A ground-state mean from energy bounds: a multi-spin Ising model in a transverse field on a graph of five sites and seven bonds

Each site has a spin ½ with Pauli matrices X, Y, Z, and a string is a product of these. Enclose ⟨O⟩ in any ground state, for
  (a) H = −2Z₁Z₂Z₃Z₅ + Z₁Z₂Z₄Z₅ + Z₁Z₃Z₄ − 2Z₃Z₄Z₅ − 5X₁ − 3X₂ − 5X₃ − 4X₄ − 4X₅
    O = X₁ + X₂ + X₃ + X₄ + X₅
  (b) H = −Z₁Z₂Z₃Z₅ − Z₁Z₂Z₄Z₅ − Z₁Z₃Z₄ − Z₃Z₄Z₅ − 2X₁ − 4X₂ − 2X₃ − 2X₄ − 2X₅
    O = Z₁Z₂Z₃Z₅ + Z₁Z₂Z₄Z₅
  (c) H = 2Z₁Z₂Z₃Z₅ + 2Z₁Z₂Z₄Z₅ + Z₁Z₃Z₄ + Z₃Z₄Z₅ − 5X₁ − 3X₂ − 5X₃ − 5X₄ − 5X₅
    O = −Z₁Z₃Z₄ − Z₃Z₄Z₅

Bounds are rounded outwards (lower ones down, upper ones up). Percentages come from the rounded numbers as printed.

(a) For an upper bound, take these blocks side by side (unnormalized, with Z = 1 on ↑):
  |↑↑⟩ + |↑↓⟩ + |↓↑⟩ + |↓↓⟩ on sites 1 and 2, with ⟨X₁⟩ = ⟨X₂⟩ = 1, ⟨Z₁⟩ = ⟨Z₁Z₂⟩ = 0
  6|↑↑↑⟩ + 5|↑↑↓⟩ + 5|↑↓↑⟩ + 6|↑↓↓⟩ + 5|↓↑↑⟩ + 6|↓↑↓⟩ + 6|↓↓↑⟩ + 5|↓↓↓⟩ on sites 3, 4 and 5, with ⟨X₃⟩ = ⟨X₄⟩ = ⟨X₅⟩ = 60/61, ⟨Z₃Z₄⟩ = ⟨Z₃Z₅⟩ = ⟨Z₄Z₅⟩ = 0, ⟨Z₃Z₄Z₅⟩ = 11/61
A term's mean is the product of its parts' means in the blocks. This gives ⟨H⟩ = −2·(11/61) − 5 − 3 − 5·(60/61) − 4·(60/61) − 4·(60/61) = −1290/61 ≤ −21.1475.

If K = H + λO has ⟨K⟩ ≥ L in every state, then in a ground state λ⟨O⟩ is at least L minus the trial energy.

For λ = 2, K = −2Z₁Z₂Z₃Z₅ + Z₁Z₂Z₄Z₅ + Z₁Z₃Z₄ − 2Z₃Z₄Z₅ − 3X₁ − X₂ − 3X₃ − 2X₄ − 2X₅. On any set of mutually anticommuting strings P, Σ⟨P⟩² ≤ 1, because the operator Σ⟨P⟩P has the mean Σ⟨P⟩² and squares to that same number. These inequalities can be added with weights. The weighted sets
  4 × {Z₁Z₃Z₄, X₃}
  2 × {Z₁Z₂Z₃Z₅, X₁}
  2 × {Z₁Z₂Z₃Z₅, X₂}
  3 × {Z₁Z₂Z₃Z₅, X₅}
  4 × {Z₁Z₂Z₄Z₅, X₁}
  2 × {Z₃Z₄Z₅, X₃}
  4 × {Z₃Z₄Z₅, X₄}
  1 × {Z₃Z₄Z₅, X₅}
add up to 7⟨Z₁Z₂Z₃Z₅⟩² + 4⟨Z₁Z₂Z₄Z₅⟩² + 4⟨Z₁Z₃Z₄⟩² + 7⟨Z₃Z₄Z₅⟩² + 6⟨X₁⟩² + 2⟨X₂⟩² + 6⟨X₃⟩² + 4⟨X₄⟩² + 4⟨X₅⟩² ≤ 22. By Cauchy–Schwarz, with each squared coupling divided by its coefficient in that sum,
  ⟨K⟩² ≤ 22·(4/7 + 1/4 + 1/4 + 4/7 + 9/6 + 1/2 + 9/6 + 4/4 + 4/4) = 1100/7,
so ⟨O⟩ ≥ (−√(1100/7) + 21.1475)/2 ≥ 4.305.

From above we keep the trivial ⟨O⟩ ≤ 5.

Hence 4.305 ≤ ⟨O⟩ ≤ 5.000, which is 7.0% of [−5, 5]. Numerically (uncertified) ⟨O⟩ ≈ 4.919.

(b) For an upper bound, take the state with X₁ = X₂ = X₃ = X₄ = X₅ = 1. Only products of the fixed strings have nonzero means, so ⟨Z₁Z₂Z₃Z₅⟩ = ⟨Z₁Z₂Z₄Z₅⟩ = ⟨Z₁Z₃Z₄⟩ = ⟨Z₃Z₄Z₅⟩ = 0. This gives ⟨H⟩ = −2 − 4 − 2 − 2 − 2 = −12.

For λ = 3/2, K = (1/2)Z₁Z₂Z₃Z₅ + (1/2)Z₁Z₂Z₄Z₅ − Z₁Z₃Z₄ − Z₃Z₄Z₅ − 2X₁ − 4X₂ − 2X₃ − 2X₄ − 2X₅. The weighted sets
  1 × {Z₁Z₃Z₄, X₁}
  1 × {Z₁Z₃Z₄, X₃}
  1 × {Z₁Z₂Z₃Z₅, X₂}
  1 × {Z₁Z₂Z₄Z₅, X₂}
  1 × {Z₃Z₄Z₅, X₄}
  1 × {Z₃Z₄Z₅, X₅}
add up to ⟨Z₁Z₂Z₃Z₅⟩² + ⟨Z₁Z₂Z₄Z₅⟩² + 2⟨Z₁Z₃Z₄⟩² + 2⟨Z₃Z₄Z₅⟩² + ⟨X₁⟩² + 2⟨X₂⟩² + ⟨X₃⟩² + ⟨X₄⟩² + ⟨X₅⟩² ≤ 6. By Cauchy–Schwarz,
  ⟨K⟩² ≤ 6·((1/4)/1 + (1/4)/1 + 1/2 + 1/2 + 4 + 16/2 + 4 + 4 + 4) = 153,
so ⟨O⟩ ≥ (−√153 + 12)/(3/2) ≥ −0.247.

For λ = −3, K = −4Z₁Z₂Z₃Z₅ − 4Z₁Z₂Z₄Z₅ − Z₁Z₃Z₄ − Z₃Z₄Z₅ − 2X₁ − 4X₂ − 2X₃ − 2X₄ − 2X₅. The weighted sets
  2 × {Z₁Z₃Z₄, X₃}
  4 × {Z₁Z₂Z₃Z₅, X₂}
  3 × {Z₁Z₂Z₃Z₅, X₅}
  3 × {Z₁Z₂Z₄Z₅, X₁}
  2 × {Z₁Z₂Z₄Z₅, X₂}
  2 × {Z₁Z₂Z₄Z₅, X₄}
  1 × {Z₃Z₄Z₅, X₃}
  1 × {Z₃Z₄Z₅, X₄}
add up to 7⟨Z₁Z₂Z₃Z₅⟩² + 7⟨Z₁Z₂Z₄Z₅⟩² + 2⟨Z₁Z₃Z₄⟩² + 2⟨Z₃Z₄Z₅⟩² + 3⟨X₁⟩² + 6⟨X₂⟩² + 3⟨X₃⟩² + 3⟨X₄⟩² + 3⟨X₅⟩² ≤ 18. By Cauchy–Schwarz,
  ⟨K⟩² ≤ 18·(16/7 + 16/7 + 1/2 + 1/2 + 4/3 + 16/6 + 4/3 + 4/3 + 4/3) = 1710/7,
so ⟨O⟩ ≤ (√(1710/7) − 12)/3 ≤ 1.210.

Hence −0.247 ≤ ⟨O⟩ ≤ 1.210, which is 36% of [−2, 2]. Numerically ⟨O⟩ ≈ 0.209.

(c) For an upper bound, take the state with X₁ = X₂ = X₃ = X₄ = X₅ = 1. Then ⟨Z₁Z₂Z₃Z₅⟩ = ⟨Z₁Z₂Z₄Z₅⟩ = ⟨Z₁Z₃Z₄⟩ = ⟨Z₃Z₄Z₅⟩ = 0. This gives ⟨H⟩ = −5 − 3 − 5 − 5 − 5 = −23.

For λ = 1, K = 2Z₁Z₂Z₃Z₅ + 2Z₁Z₂Z₄Z₅ − 5X₁ − 3X₂ − 5X₃ − 5X₄ − 5X₅. The weighted sets
  3 × {Z₁Z₂Z₃Z₅, X₁}
  1 × {Z₁Z₂Z₃Z₅, X₂}
  3 × {Z₁Z₂Z₃Z₅, X₃}
  1 × {Z₁Z₂Z₄Z₅, X₂}
  3 × {Z₁Z₂Z₄Z₅, X₄}
  3 × {Z₁Z₂Z₄Z₅, X₅}
add up to 7⟨Z₁Z₂Z₃Z₅⟩² + 7⟨Z₁Z₂Z₄Z₅⟩² + 3⟨X₁⟩² + 2⟨X₂⟩² + 3⟨X₃⟩² + 3⟨X₄⟩² + 3⟨X₅⟩² ≤ 14. By Cauchy–Schwarz,
  ⟨K⟩² ≤ 14·(4/7 + 4/7 + 25/3 + 9/2 + 25/3 + 25/3 + 25/3) = 1637/3,
so ⟨O⟩ ≥ (−√(1637/3) + 23) ≥ −0.360.

For λ = −4, K = 2Z₁Z₂Z₃Z₅ + 2Z₁Z₂Z₄Z₅ + 5Z₁Z₃Z₄ + 5Z₃Z₄Z₅ − 5X₁ − 3X₂ − 5X₃ − 5X₄ − 5X₅. The weighted sets
  1 × {Z₁Z₃Z₄, X₁}
  3 × {Z₁Z₃Z₄, X₃}
  1 × {Z₁Z₃Z₄, X₄}
  2 × {Z₁Z₂Z₃Z₅, X₂}
  2 × {Z₁Z₂Z₄Z₅, X₁}
  2 × {Z₃Z₄Z₅, X₄}
  3 × {Z₃Z₄Z₅, X₅}
add up to 2⟨Z₁Z₂Z₃Z₅⟩² + 2⟨Z₁Z₂Z₄Z₅⟩² + 5⟨Z₁Z₃Z₄⟩² + 5⟨Z₃Z₄Z₅⟩² + 3⟨X₁⟩² + 2⟨X₂⟩² + 3⟨X₃⟩² + 3⟨X₄⟩² + 3⟨X₅⟩² ≤ 14. By Cauchy–Schwarz,
  ⟨K⟩² ≤ 14·(4/2 + 4/2 + 25/5 + 25/5 + 25/3 + 9/2 + 25/3 + 25/3 + 25/3) = 2177/3,
so ⟨O⟩ ≤ (√(2177/3) − 23)/4 ≤ 0.985.

Hence −0.360 ≤ ⟨O⟩ ≤ 0.985, which is 34% of [−2, 2]. Numerically ⟨O⟩ ≈ 0.137.